Bounds on the magnetization of the Hubbard model of polyfuran

An infinite chain of C4H2O units is modelled by one π orbital on each of the sites A, B, C, D (carbon); E (two-coordinate oxygen). Each cell's bonds, with the far end's cell offset in brackets, are of four types:
  α: A–B, C–D, with t = 2.6
  β: B–C, with t = 2.2
  γ: D–A(1), with t = 2.2
  δ: A–E, D–E, with t = 1.8
Coordination numbers are 3 for A and D, and 2 for B, C and E.

  H = −Σ_bonds t T_ij + Σ_sites [(U/2) q_i² + ε q_i],

with T_ij = Σ_σ (c†_iσ c_jσ + h.c.) and q_i = n_i − Z_i. Here U = 5; ε = 0, Z = 1 on A, B, C and D; ε = −2, Z = 2 on E. Energies are in eV. There are n = 6/5 electrons per site, or 6 per cell. Let m be twice the total Sᶻ per site, and e(m) the lowest energy per site at that m. How large can m be in a ground state, with and without a field term −b m?

Bounds are rounded outwards (lower ones down, upper ones up), and the lines' intercepts down; a tiny safety margin can shift even round values. Percentages come from the printed numbers, and the percentage of saturation is rounded up.

Lower bounds come from Anderson's argument. In a symmetry-averaged state equivalent terms have equal means, so one cell of H − μ Σ q_i − 2bSᶻ has the same mean as any cluster operator h with the same total coefficient for each type of term. That mean is at least the lowest level of h over all particle numbers, or the sum of these if several clusters share h. The equivalent sites are A ~ D and B ~ C. The coefficients are optimized on the sites C0 D0 E0 A1 (I) and A0 B0 C0 D0 (II), and then on D0 A1 B1 C1 D1 E1 A2, in 3 s a point. Sites are named by position, so B1 is site B of cell 1. Upper bounds are from matrix-product states of bond dimension up to 56. The gap between the two is given relative to the energy 1.849 that the lowest trial state gains over uncorrelated sites, filled at random so as to minimize just the on-site terms. These have energy 0.

At m = 1/5, with sites numbered from 1 as listed, the coefficients on four sites, at μ = 0.33 and b = 1.16, round to
  h on I = −2.44 T_12 − 2.2 T_24 − 3.6 T_23 + 4.51 q_2² + 0.33 q_4² + 0.64 q_1² + 2.5 q_3² − 2.33 q_3 − 0.85 q_2 + 0.24 q_4 + 0.16 q_1 − 2.73 Sᶻ_2 − 0.02 Sᶻ_4 − 0.25 Sᶻ_1 − 2.32 Sᶻ_3.
  h on II = −2.76(T_12 + T_34)/2 − 2.2 T_23 + 0.16(q_1² + q_4²)/2 + 4.36(q_2² + q_3²)/2 − 0.05(q_1 + q_4)/2 − 0.82(q_2 + q_3)/2 − 1.89(Sᶻ_1 + Sᶻ_4)/2 − 4.39(Sᶻ_2 + Sᶻ_3)/2.
With 0, 1, 2, … electrons the lowest levels are about 20.59, 7.33, −1.00, −4.61, −6.005, −6.010, −5.53, −2.69, 5.03 on I; 5.39, −0.83, −3.57, −5.09, −5.204, −5.206, −3.89, −1.80, 3.65 on II. The proved minima give e ≥ [−6.0100 − 5.2060 + 1.16]/5 ≥ −2.012. A separate certificate, not shown, has less rounded coefficients, and its own minima over all particle numbers give −2.011.

At m = 2/3, the coefficients on four sites, at μ = 0.55 and b = 3.28, round to
  h on I = −4.21 T_12 − 2.2 T_24 − 3.6 T_23 + 5.39 q_2² − 0.51 q_4² + 2.41 q_1² + 2.5 q_3² − 2.55 q_3 − 0.37 q_2 − 0.54 q_4 − 0.83 q_1 − 9.1 Sᶻ_2 − 2.86 Sᶻ_4 − 5.07 Sᶻ_1 − 6.56 Sᶻ_3.
  h on II = −0.99(T_12 + T_34)/2 − 2.2 T_23 + 0.12(q_1² + q_4²)/2 + 2.59(q_2² + q_3²)/2 − 0.19(q_1 + q_4)/2 − 0.27(q_2 + q_3)/2 − 1.16(Sᶻ_1 + Sᶻ_4)/2 − 8.05(Sᶻ_2 + Sᶻ_3)/2.
The levels are about 24.13, 7.68, −2.68, −7.26, −9.950, −9.954, −9.957, −7.32, 5.55 on I; 3.17, −2.52, −4.00, −4.40, −4.605, −4.603, −4.40, −3.17, 2.25 on II. The proved minima give e ≥ [−9.9574 − 4.6051 + 3.28 × 10/3]/5 ≥ −0.726. A separate certificate with less rounded coefficients gives −0.725.

The table's other lower bounds, including all those on 7 sites, come from separate certificates that are not shown. Unless stated otherwise, what follows uses the better lower bound in each row. Full polarization is m = 4/5. Each certificate holds at every m, as a line of slope b below e(m).
m | lower bound, 4 sites | lower bound, 7 sites | upper bound | gap | the better bound's line
0 | −2.150 | −1.941 | −1.849 | 5.0% | −1.941 − 0.001m
1/5 | −2.011 | −1.748 | −1.637 | 6.0% | −2.032 + 1.418m
2/5 | −1.581 | −1.306 | −1.250 | 3.0% | −2.383 + 2.691m
8/15 | −1.158 | −0.945 | −0.910 | 1.9% | −2.396 + 2.719m
3/5 | −0.942 | −0.762 | −0.737 | 1.4% | −2.416 + 2.756m
2/3 | −0.725 | −0.578 | −0.561 | 0.92% | −2.416 + 2.756m
4/5 | −0.260 | −0.209 | −0.206 | 0.16% | –
At full polarization any large enough b will do, so no line is listed.

Without a field, no line may lie above a trial energy at the ground state's m. Here the state with m = 0 reaches −1.849, so m ≤ (−1.849 + 2.032)/1.418 ≤ 0.13. That is 17% of saturation at most. By convexity and spin reversal e(0) is the minimum, so full polarization costs at least −0.209 + 1.849 = 1.64 and at most −0.206 + 1.941 = 1.735 eV per site. To beat the state with m = 3/5, saturation needs b ≥ (−0.209 + 0.737)/0.2 ≥ 2.640.

In a field, m minimizes e − bm. A line a + sm and a trial value Φ of e − bm then require a + (s − b)m ≤ Φ.
  At b = 0.6 the state with m = 0 reaches −1.849, so m ≤ (−1.849 + 2.032)/(1.418 − 0.6) ≤ 0.23.
  At b = 1.1 the state with m = 1/5 reaches −1.857, so m ≤ (−1.857 + 2.383)/(2.691 − 1.1) ≤ 0.34.
  At b = 1.7 the state with m = 1/5 reaches −1.977, so m ≥ (−1.977 + 1.941)/(−0.001 − 1.7) ≥ 0.02 and m ≤ (−1.977 + 2.383)/(2.691 − 1.7) ≤ 0.41.
  At b = 2.2 the state with m = 2/5 reaches −2.130, so m ≥ (−2.130 + 2.032)/(1.418 − 2.2) ≥ 0.12 and m ≤ (−2.130 + 2.396)/(2.719 − 2.2) ≤ 0.52.

Convexity also brackets the field that holds a given m between chords:
  m = 1/5: b ≥ (−1.748 + 1.849)/0.2 ≥ 0.50 and b ≤ (−1.250 + 1.748)/0.2 ≤ 2.49
  m = 2/5: b ≥ (−1.306 + 1.637)/0.2 ≥ 1.65 and b ≤ (−0.206 + 1.306)/0.4 ≤ 2.75
  m = 8/15: b ≥ (−0.945 + 1.250)/(2/15) ≥ 2.28 and b ≤ (−0.206 + 0.945)/(4/15) ≤ 2.78
  m = 3/5: b ≥ (−0.762 + 1.250)/0.2 ≥ 2.44 and b ≤ (−0.206 + 0.762)/0.2 ≤ 2.78
  m = 2/3: b ≥ (−0.578 + 1.250)/(4/15) ≥ 2.52 and b ≤ (−0.206 + 0.578)/(2/15) ≤ 2.79